4 to 19 fermions held together by a power-law potential

N identical fermions move in the three-dimensional continuum at zero total momentum, with H = Σpᵢ²/2m + Σv(rᵢⱼ) over all pairs and v(r) = r⁴. Units are ħ = m = 1. All have the same spin. Bound the bottom E of the spectrum for N = 4, 5, 10 and 19.

Bounds are rounded outwards (lower ones down, upper ones up), with each boson energy in the summary rounded up. Gaps come from the printed numbers.

Pairs. At zero total momentum H is the sum over pairs of ap² + v with a = 2/N (Hall–Post), so an even pair is above that operator's lowest even level, and an odd pair above its lowest odd one. Here every pair is odd.
Stars. H is also half the sum, over each choice of a central particle, of the others moving independently around it in ap² + v with a = 1/(N − 1) (Lévy-Leblond). They must fill its levels by Pauli's rule. Let Fₙ be the sum of the lowest n states; labels such as 1p count the levels within a partial wave. A spin state with n particles then contributes [(N − n)Fₙ + nFₙ₋₁]/2.
Upper bounds come from determinants of oscillator orbitals, the lowest being exp(−r²/2s), filled in the order x, y, z, xx, xy, xz, yy, …. With Q quanta, their internal kinetic energy is (Q + (3/2)(N − 1))/2s, and their potential energy is a sum of Talmi integrals Iₖ, the means of v in the densities r²ᵏ exp(−r²/2s). As v is convex in r², any tangent α + λr² lies below it, and that solvable problem bounds E from the same side (envelope theory).

N = 4. At a = 1/2 the even and odd levels are at least 2.393 and 4.478. So E ≥ 6 × 4.478 ≥ 26.86. At a = 1/3 the lowest states are at or above 1.826 (1s) and 3.417 (1p ×3), so E ≥ 2 F₃ = 2 × 8.660 ≥ 17.32. The determinant has Q = 3 and ⟨H⟩ = 3.75/s + 6I₁. At s = 0.207, I₀, I₁, … ≈ 0.6427, 1.500, so ⟨H⟩ ≈ 18.12 + 9.00 and E ≤ 27.12. The tangent at r = 1.08 has α ≈ −1.3605 and λ ≈ 2.3328, so E ≥ 6α + 7.5√(8λ) ≥ 24.23.

N = 5. At a = 2/5 the even and odd levels are at least 2.062 and 3.859. So E ≥ 10 × 3.859 ≥ 38.59. At a = 1/4 the lowest states are at or above 1.507 (1s) and 2.820 (1p ×3), so E ≥ 2.5 F₄ = 2.5 × 9.967 ≥ 24.91. The determinant has Q = 5 and ⟨H⟩ = 5.5/s + (81/8)I₁ − (11/4)I₂ + (21/8)I₃. At s = 0.184, I₀, I₁, … ≈ 0.507840, 1.18496, 2.13293, 3.35174, so ⟨H⟩ ≈ 29.891 + 14.930 and E ≤ 44.83. The tangent at r = 1.07 has α ≈ −1.311 and λ ≈ 2.290, so E ≥ 10α + 11√(10λ) ≥ 39.52.

N = 10. At a = 1/5 the even and odd levels are at least 1.299 and 2.431. So E ≥ 45 × 2.431 ≥ 109.3. At a = 1/9 the lowest states are at or above 0.878 (1s), 1.642 (1p ×3) and 2.505 (1d ×5), so E ≥ 5 F₉ = 5 × 18.329 ≥ 91.6. The determinant has Q = 15 and ⟨H⟩ = 14.25/s + (165/4)I₁ − (45/2)I₂ + (105/4)I₃. At s = 0.139, I₀, I₁, … ≈ 0.28981, 0.67623, 1.2172, 1.9128, so ⟨H⟩ ≈ 102.52 + 50.72 and E ≤ 153.3. The tangent at r = 1 has α ≈ −1.000 and λ ≈ 2.000, so E ≥ 45α + 28.5√(20λ) ≥ 135.2.

N = 19. At a = 2/19 the even and odd levels are at least 0.847 and 1.584. So E ≥ 171 × 1.584 ≥ 270.8. At a = 1/18 the lowest states are at or above 0.553 (1s), 1.034 (1p ×3), 1.578 (1d ×5), 1.695 (2s), 2.172 (1f ×7) and 2.334 (2p ×3), so E ≥ 9.5 F₁₈ = 9.5 × 30.778 ≥ 292.3. The determinant has Q = 42 and ⟨H⟩ = 34.5/s + (9207/64)I₁ − (1239/8)I₂ + (8043/32)I₃ − (315/2)I₄ + (5643/64)I₅. At s = 0.105, I₀, I₁, … ≈ 0.16537, 0.38587, 0.69457, 1.0915, 1.5766, 2.1499, so ⟨H⟩ ≈ 328.6 + 163.5 and E ≤ 492.1. The tangent at r = 0.958 has α ≈ −0.84229 and λ ≈ 1.8355, so E ≥ 171α + 69√(38λ) ≥ 432.2.

Summary. The first bound puts every pair in the even level. The gap is between the best lower bound and the upper one, relative to the trial state's kinetic energy.
N | no Pauli rule | parity | stars | envelope | upper bound | gap
4 | 14.35 | 26.86 | 17.32 | 24.23 | 27.12 | 1.4% (parity)
5 | 20.62 | 38.59 | 24.91 | 39.52 | 44.83 | 18% (envelope)
10 | 58.4 | 109.3 | 91.6 | 135.2 | 153.3 | 18% (envelope)
19 | 144.8 | 270.8 | 292.3 | 432.2 | 492.1 | 18% (envelope)
Subtracting the energy of a Gaussian state of as many bosons proves that antisymmetry costs at least 26.86 − 14.55 = 12.31 for N = 4, 39.52 − 20.89 = 18.63 for N = 5, 135.2 − 59.3 = 75.9 for N = 10 and 432.2 − 146.7 = 285.5 for N = 19.